Smearing bounds for a quantum plasma of three species

Point charges Z fill space on a rigid background of charge density −3/(4πr_s³), with Coulomb forces, in Hartree units. We bound the ground-state energy per particle, ε, at r_s = 0.06, 0.2, 0.8 and 4.

Species | Fixed share | Z | Mass | Statistics
A | 0.4 | 1 | 1 | Fermi, two flavours
B | 0.5 | 3 | 3 | Bose
C | 0.1 | 4 | 8 | Fermi, two flavours

Bounds are rounded outwards (lower ones down, upper ones up) unless marked ≈, and each species' trial energy is rounded up. Gaps come from the printed numbers.

Following Lieb and Narnhofer, smear each charge over a radius R, with a share Q(y) of it within yR. By Newton's theorem that lowers the repulsion, and with the self-energies Z²α/R added the electrostatic energy is positive. Here α = (1 + ∫₀¹Q²/y² dy)/2. The background costs ZβR²/(2r_s³) more, with β = ∫₀¹y² dQ. The best R = r_s∛(Zα/β) bounds the potential energy by −cZ^(5/3)/r_s, where c = (3/2)∛(α²β).

(a) The density ∝ (1 + 4y)(1 − y) has Q = (20/17)y³ + (45/17)y⁴ − (48/17)y⁵, so Q²/y² = (400/289)y⁴ + (1800/289)y⁵ + (105/289)y⁶ − (4320/289)y⁷ + (2304/289)y⁸. Then 2α = 1 + 80/289 + 300/289 + 15/289 − 540/289 + 256/289 = 400/289, and β = 12/17 + 30/17 − 240/119 = 54/119. So ∛(α/β) = 1.151 and c ≤ 0.9019.

(b) The density ∝ (1 + 2y²)(1 − y)/y² has Q = (3/2)y − (3/4)y² + y³ − (3/4)y⁴, so Q²/y² = 9/4 − (9/4)y + (57/16)y² − (15/4)y³ + (17/8)y⁴ − (3/2)y⁵ + (9/16)y⁶. Then 2α = 1 + 9/4 − 9/8 + 19/16 − 15/16 + 17/40 − 1/4 + 9/112 = 1473/560, and β = 1/2 − 3/8 + 3/5 − 1/2 = 9/40. So ∛(α/β) = 1.801 and c ≤ 1.0952.

(c) The density ∝ y²(1 + 2y)(1 − y⁵) has Q = (66/83)y⁵ + (110/83)y⁶ − (33/83)y¹⁰ − (60/83)y¹¹, so Q²/y² = (4356/6889)y⁸ + (14520/6889)y⁹ + (12100/6889)y¹⁰ − (4356/6889)y¹³ − (15180/6889)y¹⁴ − (13200/6889)y¹⁵ + (1089/6889)y¹⁸ + (3960/6889)y¹⁹ + (3600/6889)y²⁰. Then 2α = 1 + 484/6889 + 1452/6889 + 1100/6889 − 2178/48223 − 1012/6889 − 825/6889 + 1089/130891 + 198/6889 + 1200/48223 = 1091079/916237, and β = 330/581 + 165/166 − 55/166 − 660/1079 = 4675/7553. So ∛(α/β) = 0.9872 and c ≤ 0.9048.

The uniform ball has α = β = 3/5 and c = 9/10, the best of these. Here ⟨Z^(5/3)⟩ = 0.4 + 0.5 × 6.2403 + 0.1 × 10.079 = 4.5281, which one radius for all would raise to ∛(⟨Z²⟩²⟨Z⟩) = ∛(6.5² × 2.3) = 4.5975. Ideal Fermi seas bound the kinetic energy by (0.4 × 0.34427 + 0.1 × 0.017078)/r_s² ≈ 0.13942/r_s². From above, fermions take the best of a Fermi sea, a polarized one and a polarized determinant of Gaussians on a bcc lattice while bosons take a Bogoliubov state or a bcc crystal of Gaussians. The species are either mixed but independent, or apart in neutral domains, and the table has each one's energy per particle.

r_s | 0.06 | 0.2 | 0.8 | 4
ε ≥, uniform balls of one radius | −30.24 | −17.21 | −4.955 | −1.026
ε ≥, (a) | −29.34 | −16.94 | −4.888 | −1.013
ε ≥, (b) | −43.93 | −21.32 | −5.982 | −1.232
ε ≥, (c) | −29.56 | −17.00 | −4.904 | −1.016
ε ≥, uniform balls with R ∝ ∛Z | −29.20 | −16.90 | −4.877 | −1.011
A mixed | 91.37 (sea) | 7.33 (sea) | 0.219 (sea) | −0.046 (polarized)
B mixed | −29.04 (Bogoliubov) | −10.87 (crystal) | −4.366 (crystal) | −1.060 (crystal)
C mixed | −54.00 (crystal) | −20.24 (crystal) | −5.680 (crystal) | −1.204 (crystal)
ε ≤, mixed | 16.63 | −4.52 | −2.663 | −0.668
A apart | 299.30 (sea) | 25.34 (sea) | 1.154 (sea) | −0.045 (sea)
B apart | −33.12 (Bogoliubov) | −11.52 (crystal) | −4.891 (crystal) | −1.209 (crystal)
C apart | −78.79 (crystal) | −33.29 (crystal) | −9.801 (crystal) | −2.124 (crystal)
ε ≤, apart | 95.29 | 1.05 | −2.964 | −0.834
best gap/(0.9⟨Z^(5/3)⟩/r_s) | 67% | 61% | 38% | 17%

With each species in its own neutral domain, the kinetic bound becomes 0.44746/r_s², so ε ≥ 56.37 at r_s = 0.06. That exceeds the upper bound, so there they don't separate in that way.